Which solvable potential comes closest to a spiked oscillator?

In the continuum in three dimensions, H = −∇² + V(r) (ħ = 1, mass ½), with V(r) = r² + 100/√r. With n radial nodes, bound the levels (n = 1, ℓ = 2), (n = 0, ℓ = 4), (n = 3, ℓ = 0) and (n = 0, ℓ = 6) by pointwise comparison with solvable potentials. Errors, in brackets, are relative to the kinetic energy.

Bounds are rounded outwards (lower ones down, upper ones up). Errors and the gap come from the printed numbers.

Let U be V plus the centrifugal term. If U − W ≥ c everywhere, min–max puts each level above c plus W's level, and U − W ≤ c puts it below. Each c is proved in interval arithmetic, for rounded parameters. Only some of the forms tried are listed. On each side the last is the best, leaving aside any that barely improves on a simpler one. Errors are measured from the middle of the node count's interval.

For n = 1, ℓ = 2, U = r² + 100/√r + 6/r², and a validated node count gives 70.9472 < E < 70.9473, with a kinetic energy near 2.93.
- The Morse form, W = α²b²(e^(−2α(r − s)) − 2e^(−α(r − s))), has the level −α²(b − n − ½)² if b > n + ½, on the whole line, which only lowers it. With α = 0.15, s = 3.67 and b = 72.8: W = 119.2464[e^(−0.3(r − 3.67)) − 2e^(−0.15(r − 3.67))] and U − W ≥ 185.2906, tightest at r ≈ 2.7 and 4.7. Adding −(0.15·71.3)² ≈ −114.3830 gives E ≥ 70.907 (1.4%).
- The pseudoharmonic form, W = s(s − 1)/r² + b²r², has the level b(4n + 2s + 1). With s = 14 and b = 1: W = 182/r² + r² and U − W ≤ 39.133, tightest at r ≈ 3.7. Adding 1·33 ≈ 33.000 gives E ≤ 72.14 (41%).
- The trigonometric Rosen–Morse form, W = s(s − 1)α²/sin²(αr) − bα cot(αr), has the level −b²/(2n + 2s)² + α²(n + s)² inside a wall at π/α. With α = 0.36, s = 11.4 and b = 22.2: W = 15.365376/sin²(0.36r) − 7.992 cot(0.36r) and U − W ≤ 51.932, tightest at r ≈ 2.9 and 4.8. Adding 4.464² − (22.2/24.8)² ≈ 19.126 gives E ≤ 71.06 (3.8%).
The gap is 5.2%. This is how far the two best curves lie from U:
r | 2.3 | 2.8 | 4.2 | 4.9 | 5.5
probability inside r | 2% | 16% | 51% | 85% | 98%
Morse, below | 0.112 | 0.005 | 0.035 | 0.006 | 0.173
trigonometric Rosen–Morse, above | 0.552 | 0.004 | 0.105 | 0.014 | 0.565

For n = 0, ℓ = 4, U = r² + 100/√r + 20/r², and a validated node count gives 68.7635 < E < 68.7636, with a kinetic energy near 2.27.
- Oscillator, with s = 5 and b = 0.37: W = 20/r² + 0.1369r² and U − W ≥ 63.757, tightest at r ≈ 3.9. Adding 0.37·11 ≈ 4.070 gives E ≥ 67.82 (42%).
- Morse, with α = 0.15, s = 3.78 and b = 72.7: W = 118.919025[e^(−0.3(r − 3.78)) − 2e^(−0.15(r − 3.78))] and U − W ≥ 186.0308, tightest at r ≈ 3.3. Adding −(0.15·72.2)² ≈ −117.2889 gives E ≥ 68.741 (0.99%).
- Pseudoharmonic, with s = 14.7 and b = 1: W = 201.39/r² + r² and U − W ≤ 38.741, tightest at r ≈ 3.8. Adding 1·30.4 ≈ 30.400 gives E ≤ 69.15 (17%).
- Trigonometric Rosen–Morse, with α = 0.35, s = 12.8 and b = 27: W = 18.5024/sin²(0.35r) − 9.45 cot(0.35r) and U − W ≤ 49.8385, tightest at r ≈ 3.4 and 4.4. Adding 4.48² − (27/25.6)² ≈ 18.9580 gives E ≤ 68.797 (1.5%).

For n = 3, ℓ = 0, U = r² + 100/√r, and a validated node count gives 76.911 < E < 76.912, with a kinetic energy near 5.71.
- Morse, with α = 0.13, s = 3.63 and b = 96.9: W = 158.684409[e^(−0.26(r − 3.63)) − 2e^(−0.13(r − 3.63))] and U − W ≥ 224.167, tightest at r ≈ 5.2. Adding −(0.13·93.4)² ≈ −147.428 gives E ≥ 76.73 (3.2%).
- Pseudoharmonic, with s = 13.7 and b = 1: W = 173.99/r² + r² and U − W ≤ 39.283, tightest at r ≈ 3.6. Adding 1·40.4 ≈ 40.400 gives E ≤ 79.69 (49%).
- Trigonometric Rosen–Morse, with α = 0.35, s = 10.8 and b = 25.3: W = 12.9654/sin²(0.35r) − 8.855 cot(0.35r) and U − W ≤ 54.886, tightest at r ≈ 2.5 and 5.4. Adding 4.83² − (25.3/27.6)² ≈ 22.489 gives E ≤ 77.38 (8.2%).

For n = 0, ℓ = 6, U = r² + 100/√r + 42/r², and a validated node count gives 70.2849 < E < 70.2850, with a kinetic energy near 3.64.
- Oscillator, with s = 7 and b = 0.462: W = 42/r² + 0.213444r² and U − W ≥ 62.584, tightest at r ≈ 4.0. Adding 0.462·15 ≈ 6.930 gives E ≥ 69.51 (21%).
- Morse, with α = 0.16, s = 3.92 and b = 65.5: W = 109.8304[e^(−0.32(r − 3.92)) − 2e^(−0.16(r − 3.92))] and U − W ≥ 178.4295, tightest at r ≈ 3.4. Adding −(0.16·65)² ≈ −108.1600 gives E ≥ 70.269 (0.44%).
- Pseudoharmonic, with s = 15.8 and b = 1: W = 233.84/r² + r² and U − W ≤ 38.025, tightest at r ≈ 3.9. Adding 1·32.6 ≈ 32.600 gives E ≤ 70.63 (9.5%).
- Trigonometric Rosen–Morse, with α = 0.34, s = 13.9 and b = 29.6: W = 20.728236/sin²(0.34r) − 10.064 cot(0.34r) and U − W ≤ 49.1128, tightest at r ≈ 3.4 and 4.5. Adding 4.726² − (29.6/27.8)² ≈ 21.2014 gives E ≤ 70.315 (0.83%).

By these comparisons, the step from (n = 0, ℓ = 6) up to (n = 1, ℓ = 2) is between 0.59 and 0.80, which proves their order.